The lowest S level of three bosons on a centre of charge 4, by projecting the repulsion

Three identical spinless bosons of unit mass and charge −1 move around a fixed charge Z = 4. In the continuum and in atomic units, H = Σᵢ(pᵢ²/2 − 4/rᵢ) + Σᵢ<ⱼ 1/rᵢⱼ. The sector S has L = 0 and even parity, with multiplets at E₁ ≤ E₂ ≤ …. Enclose E₁.

Bounds and ranges are rounded outwards (lower ends down, upper ends up), with the blocks' levels rounded down. The shares kept and each step's gap come from the printed numbers.

Without repulsion the orbitals lie at −8/n², and S begins with 1s³ at −24; 1s²2s at −18. So E₁ ≥ −24. As Z → ∞ the lowest level becomes 1s³. The hydrogenic Slater integrals of 1s³, in units of Z, are F⁰ = 5/8 for 1s².

For a projector P on pair functions, Cauchy–Schwarz gives 1/r₁₂ ≥ P(P r₁₂ P)⁻¹P (Bazley). With a single function this replaces ⟨1/r₁₂⟩ by 1/⟨r₁₂⟩. At Z = 4 the three pairs of 1s³ S are:
pair | number | ⟨1/r₁₂⟩ | ⟨r₁₂⟩ | share kept
1s² S | 3 | F⁰ = 2.500 | 0.5469 | 73%
Summed over pairs, that keeps 5.49 of a repulsion of 7.50.

Let P cover all pairs from 1s, so that a boson outside this set feels no repulsion. Lower all omitted orbitals of each l to the first of them, written for instance ≥2s (Fox). This comparison Hamiltonian splits into blocks. The inner block, with all three in the set, has one state, at −18.515. The others have infinitely degenerate levels. Here are the lowest few, one for each symmetry of the core, which is named by its largest component:
1s² S + ≥2s: −14.172 − 8/4 ≥ −16.172
1s + ≥2s, ≥2s: −8.000 − 8/4 − 8/4 ≥ −12.000
No such block undercuts −18.515, so E₁ ≥ −18.515.

Next we add hydrogenic shells or compact orbitals r^(l+j) exp(−8r), j = 0, 1, …, whose one-boson levels are also replaced by lower bounds. Compact (1,1) means one s and one p in all. At each step E₁ lies above the lesser of the two block columns, and below full CI in the same orbitals, all verified in interval arithmetic. Gaps are relative to 6.702, the best CI energy's rise above −24, and times leave out the integrals and the other moves.
step | added | states | inner block's lowest level | lowest other block | CI | gap | seconds | other moves tried, and their gaps
1 | 1s | 1 | −18.515 | S + ≥2s at −16.172 | −16.499 | 30% | 0.03 | –
2 | compact (1,1) | 6 | −17.889 | S + ≥2s at −15.863 | −16.783 | 17% | 0.01 | 2s: 22%
3 | compact (2,2,1) | 26 | −17.563 | S + ≥2s at −15.741 | −17.100 | 6.9% | 0.02 | 2s: 10%
4 | compact (3,3,2,1) | 84 | −17.436 | S + ≥2s at −15.704 | −17.231 | 3.1% | 0.02 | 2s: 4.2%; 2p: 6.8%
5 | compact (5,4,3,2) | 243 | −17.385 | S + ≥2s at −15.690 | −17.290 | 1.4% | 0.06 | 2s: 2.1%; 2p: 3.0%
6 | compact (7,6,5,4,3) | 1033 | −17.357 | S + ≥2s at −15.679 | −17.297 | 0.90% | 0.1 | 2s: 1.3%; 2p: 1.4%
7 | 2s | 1130 | −17.356 | S + ≥3s at −14.568 | −17.298 | 0.87% | 0.1 | 2p: 0.88%
Thus −17.356 ≤ E₁ ≤ −17.298, from step 7.

These diagnostics are uncertified, and use unrounded values. The last CI state's repulsion of 5.91 comes mainly from the pair symmetries below. The fourth column is the share that the projection misses in each step's own CI state, or a dash if that has no such pairs. The last is how far the lowest inner level, whichever state that then is, falls if this symmetry's repulsion is dropped.
symmetry | pairs | repulsion | missed at steps 1–7 | fall
S | 2.99 | 5.89 | 27%, 6.7%, 2.8%, 1.8%, 1.4%, 0.94%, 0.94% | 6.64
P° | 0.01 | 0.0133 | –, 21%, 7.1%, 3.5%, 2.7%, 1.7%, 1.7% | 0.0163
In all 0.056 is missed, 99.6% of it in S pairs, against a last gap of 0.058. Traces aside, the CI state (in brackets, the inner block's) has 2.993 (2.994) s and 0.006 (0.006) p bosons, and in unscreened orbitals it includes 89.5% (90.0%) 1s³ and 7.1% (6.8%) 1s²2s.

The S continuum starts at the lowest S level of two bosons, which a separate calculation puts in [−13.656, −13.655]. So E₁ is bound by 3.642 to 3.701. With the inner block's next level in place of its lowest, the lower bound on E₂ first clears −17.298 at step 1, with −16.172, and reaches −14.568 at step 7, which proves E₂ − E₁ ≥ 2.730.

Beyond first order, Δ = E₁ + (3/2)Z² − 1.87500Z lies in [−0.856, −0.798]. Projection and CI at other charges give:
Z = 6 (1s–2s + 25 compact): E₁ in [−43.657, −43.549], Δ in [−0.907, −0.799]
Z = 10 (1s, 2p + 25 compact): E₁ in [−132.261, −132.051], Δ in [−1.011, −0.801]